Temple's inequality by Wick ordering in two dimensions

(a) A particle in two dimensions has H = −∇² + V with V = x⁴/5 + x²y²/4 + y⁴/2 + xy² + x² (ħ²/2m = 1). E₀ is its lowest energy. Enclose E₀ from the mean and variance of H in a Gaussian.
(b) As in (a), with V = x⁴/5 + x²y²/4 + y⁴/2 + xy² + x² + y².
(c) As in (a), with V = x⁴/5 + x²y²/4 + y⁴/2 + xy² + x² + 4y².

Bounds are rounded outwards (lower ones down, upper ones up), and energy variances are rounded up. Gaps and percentages come from the rounded numbers as printed.

(a) The ground state is unchanged by every reversal of coordinates that keeps V; let E₁ be the next such level. With V₀ = x² + y²/4,
  V − V₀ = (1/5)(x² − 5y²/24 − 5/12)² + (283/576)(y² + 96x/283 − 178/283)² + (1/3)(xy + y)² + (187/1698)(x + 178/187)² − 123/374
V₀'s first such excited state is the one that grows as x times its Gaussian, at 1 + 1/2 + 2 = 7/2, so E₁ ≥ 7/2 − 123/374 > 31/10 = ρ. If E₁ ≥ ρ, then (H − E₀)(H − ρ) ≥ 0, so a state of mean energy η < ρ and variance σ² gives Temple's bounds η − σ²/(ρ − η) ≤ E₀ ≤ η.

If a Gaussian φ² gives x the variance α, the Wick powers :x²: = x² − α, :x³: = x³ − 3αx and :x⁴: = x⁴ − 6αx² + 3α² are orthogonal, with ⟨(:xⁿ:)²⟩ = n!αⁿ. Mixed powers are their products. In them, the constant term of Hφ/φ is η and the rest gives σ².

Take φ = e^(−x²/2 − y²/2), with variances (1/2, 1/2). Then
  Hφ/φ = x⁴/5 + x²y²/4 + y⁴/2 + xy² − y² + 2
    = (1/5):x⁴: + (1/4):x²y²: + (1/2):y⁴: + :xy²: + (29/40):x²: + (5/8):y²: + (1/2):x: + 167/80
  σ² = (1/5)²(3/2) + (1/4)²(1/4) + (1/2)²(3/2) + (1/4) + (29/40)²(1/2) + (5/8)²(1/2) + (1/2)²(1/2) ≤ 1.29
with 29% of that from :y⁴:. So η = 167/80 and E₀ ≥ 167/80 − 1.29/(31/10 − 167/80) = 1757/2160 > 0.81.

Take φ = e^(−5x²/8 − 5y²/8), with variances (2/5, 2/5). Then
  Hφ/φ = x⁴/5 + x²y²/4 + y⁴/2 + xy² − 9x²/16 − 25y²/16 + 5/2
    = (1/5):x⁴: + (1/4):x²y²: + (1/2):y⁴: + :xy²: + (7/400):x²: − (21/80):y²: + (2/5):x: + 1013/500
  σ² = (1/5)²(384/625) + (1/4)²(64/625) + (1/2)²(384/625) + (16/125) + (7/400)²(8/25) + (21/80)²(8/25) + (2/5)²(2/5) ≤ 0.399
with 38% of that from :y⁴:. So η = 1013/500 and E₀ ≥ 1013/500 − 0.399/(31/10 − 1013/500) > 1.65.

So 1.65 ≤ E₀ ≤ 2.03, a gap of 19% of the zero-point energy. Numerically (uncertified) E₀ ≈ 1.957. On the same scale the lower bounds 0.81 and 1.65 miss it by 59% and 16%, and the upper bounds 2.09 and 2.03 by 6.8% and 3.7%.

(b) With V₀ = x² + y²,
  V − V₀ = (1/5)(x² − 5y²/24 − 5/12)² + (283/576)(y² + 96x/283 − 106/283)² + (1/3)(xy + y)² + (187/1698)(x + 106/187)² − 26/187
V₀'s first such excited state is the one that grows as x times its Gaussian, at 1 + 1 + 2 = 4, so E₁ ≥ 4 − 26/187 > 19/5 = ρ.

Take φ = e^(−x²/2 − y²), with variances (1/2, 1/4). Then
  Hφ/φ = x⁴/5 + x²y²/4 + y⁴/2 + xy² − 3y² + 3
    = (1/5):x⁴: + (1/4):x²y²: + (1/2):y⁴: + :xy²: + (53/80):x²: − (17/8):y²: + (1/4):x: + 101/40
  σ² = (1/5)²(3/2) + (1/4)²(1/16) + (1/2)²(3/32) + (1/16) + (53/80)²(1/2) + (17/8)²(1/8) + (1/4)²(1/2) ≤ 0.965
with 58% of that from :y²:. So η = 101/40 and E₀ ≥ 101/40 − 0.965/(19/5 − 101/40) = 3607/2040 > 1.768.

Take φ = e^(−2x²/3 − 3y²/4), with variances (3/8, 1/3). Then
  Hφ/φ = x⁴/5 + x²y²/4 + y⁴/2 + xy² − 7x²/9 − 5y²/4 + 17/6
    = (1/5):x⁴: + (1/4):x²y²: + (1/2):y⁴: + :xy²: − (11/45):x²: − (5/32):y²: + (1/3):x: + 2311/960
  σ² = (1/5)²(243/512) + (1/4)²(1/16) + (1/2)²(8/27) + (1/12) + (11/45)²(9/32) + (5/32)²(2/9) + (1/3)²(3/8) ≤ 0.245
with 34% of that from :xy²:. So η = 2311/960 and E₀ ≥ 2311/960 − 0.245/(19/5 − 2311/960) = 81829/36672 > 2.231.

So 2.231 ≤ E₀ ≤ 2.408, a gap of 7.5% of the zero-point energy. Numerically (uncertified) E₀ ≈ 2.3663. On the same scale the lower bounds 1.768 and 2.231 miss it by 25% and 5.7%, and the upper bounds 2.525 and 2.408 by 6.7% and 1.8%.

(c) With V₀ = 25x²/16 + 49y²/16,
  V − V₀ = (1/5)(x² − 5y²/8 − 45/32)² + (27/64)(y² + 11/108)² + (1/2)(xy + y)² − 691/1728
V₀'s first such excited state is the one that grows as x times its Gaussian, at 5/4 + 7/4 + 5/2 = 11/2, so E₁ ≥ 11/2 − 691/1728 > 51/10 = ρ.

Take φ = e^(−x²/2 − y²), with variances (1/2, 1/4). Then
  Hφ/φ = x⁴/5 + x²y²/4 + y⁴/2 + xy² + 3
    = (1/5):x⁴: + (1/4):x²y²: + (1/2):y⁴: + :xy²: + (53/80):x²: + (7/8):y²: + (1/4):x: + 131/40
  σ² = (1/5)²(3/2) + (1/4)²(1/16) + (1/2)²(3/32) + (1/16) + (53/80)²(1/2) + (7/8)²(1/8) + (1/4)²(1/2) ≤ 0.497
with 44% of that from :x²:. So η = 131/40 and E₀ ≥ 131/40 − 0.497/(51/10 − 131/40) = 43839/14600 > 3.002.

Take φ = e^(−2x²/3 − 9y²/8), with variances (3/8, 2/9). Then
  Hφ/φ = x⁴/5 + x²y²/4 + y⁴/2 + xy² − 7x²/9 − 17y²/16 + 43/12
    = (1/5):x⁴: + (1/4):x²y²: + (1/2):y⁴: + :xy²: − (49/180):x²: − (29/96):y²: + (2/9):x: + 27949/8640
  σ² = (1/5)²(243/512) + (1/4)²(1/36) + (1/2)²(128/2187) + (1/27) + (49/180)²(9/32) + (29/96)²(8/81) + (2/9)²(3/8) ≤ 0.121
with 31% of that from :xy²:. So η = 27949/8640 and E₀ ≥ 27949/8640 − 0.121/(51/10 − 27949/8640) > 3.169.

So 3.169 ≤ E₀ ≤ 3.235, a gap of 2.1% of the zero-point energy. Numerically (uncertified) E₀ ≈ 3.2151. On the same scale the lower bounds 3.002 and 3.169 miss it by 6.6% and 1.4%, and the upper bounds 3.275 and 3.235 by 1.9% and 0.62%.